Casimir inequalities for the spin-½ Heisenberg orthogonal-dimer chain

Each cell n ∈ ℤ has spins aₙ, bₙ, cₙ and dₙ of length ½ (ħ = 1), and

H = Σₙ [2 (aₙ·bₙ + aₙ·cₙ + bₙ·dₙ + cₙ·dₙ) − 3 (bₙ·cₙ + dₙ·aₙ₊₁)].

Bound the ground-state energy per cell, e, in exact rationals by adding angular momenta.

Bounds and percentage ranges are rounded outwards (lower ends down, upper ends up). The gap and percentages come from the printed bounds.

Averaged over n, let x = ⟨aₙ·bₙ + aₙ·cₙ + bₙ·dₙ + cₙ·dₙ⟩/4, y = ⟨bₙ·cₙ⟩ and z = ⟨dₙ·aₙ₊₁⟩, so that e = 8x − 3y − 3z. A block here is two groups of spins, with one coupling inside each and one between them. The pairs in a group of total length A add up to [A(A + 1) − Σs(s + 1)]/2, and groups of lengths A ≥ B have a scalar product in [−B(A + 1), AB]. A block's lowest level, averaged over its images under the lattice's symmetries, is a linear inequality on the means, and a linear program combines these.

Single bonds give x ≥ −3/4, y ≤ 1/4 and z ≤ 1/4, so e ≥ −6 − 3/4 − 3/4 = −15/2 = −7.5.

Blocks of three spins:
- a₁·(b₁ + c₁) ≥ −½×(1 + 1), so x ≥ −1/2 (the last optimum had −3/4).
Then e = 8x − 3y − 3z ≥ −4 − 3/4 − 3/4 = −11/2 = −5.5. An optimal point is x = −1/2, y = 1/4, z = 1/4. Such blocks of four, five or six gain nothing in x, y and z alone.

All two-group blocks of up to six among seven consecutive spins (ordered a₁, b₁, c₁, d₁, a₂, …), with 11 unknowns, stay at −11/2.

From above, take products of blocks in which two groups at full length are coupled to their least total spin. The projection theorem gives the moments, and a bond between blocks has their product. Periods of 1 and 2 cells were searched.
- Single spins, repeated every cell: point a₁, d₁ up and b₁, c₁ down. Then x = −1/4, y = 1/4 and z = 1/4, so e ≤ −7/2 = −3.5.
- Pairs: nothing lower was found.
- Up to five spins, repeated every cell: couple a₁ + d₁ (spin 1) with b₁ + c₁ (spin 1) to a singlet, so that, for example, ⟨a₁·b₁⟩ = −1/2. Then x = −1/2, y = 1/4 and z = 0, so e ≤ −19/4 = −4.75.

Numerically, weighted clusters of 13 spins certify e ≥ −5.0045 (1 s for the best cluster tried), and a matrix-product state of bond dimension 32 certifies e ≤ −5.0009 (0.7 s). The gap between the rational bounds −11/2 and −19/4 is 0.750, about 15% of |e| ≈ 5.0009. By the numerical bounds, the rational lower bound's own error is 66 to 67% of that gap.

The matrix-product state has x = −0.4774, y = 0.2500 and z = 0.1439 (uncertified). Its excess over −11/2 is the sum of each inequality's slack times its multiplier:

inequality | slack | multiplier | product
x ≥ −1/2 | 0.0226 | 8 | 0.1808
y ≤ 1/4 | 0.0000 | 3 | 0.0000
z ≤ 1/4 | 0.1061 | 3 | 0.3183

These products, from the rounded means, add up to 0.4991.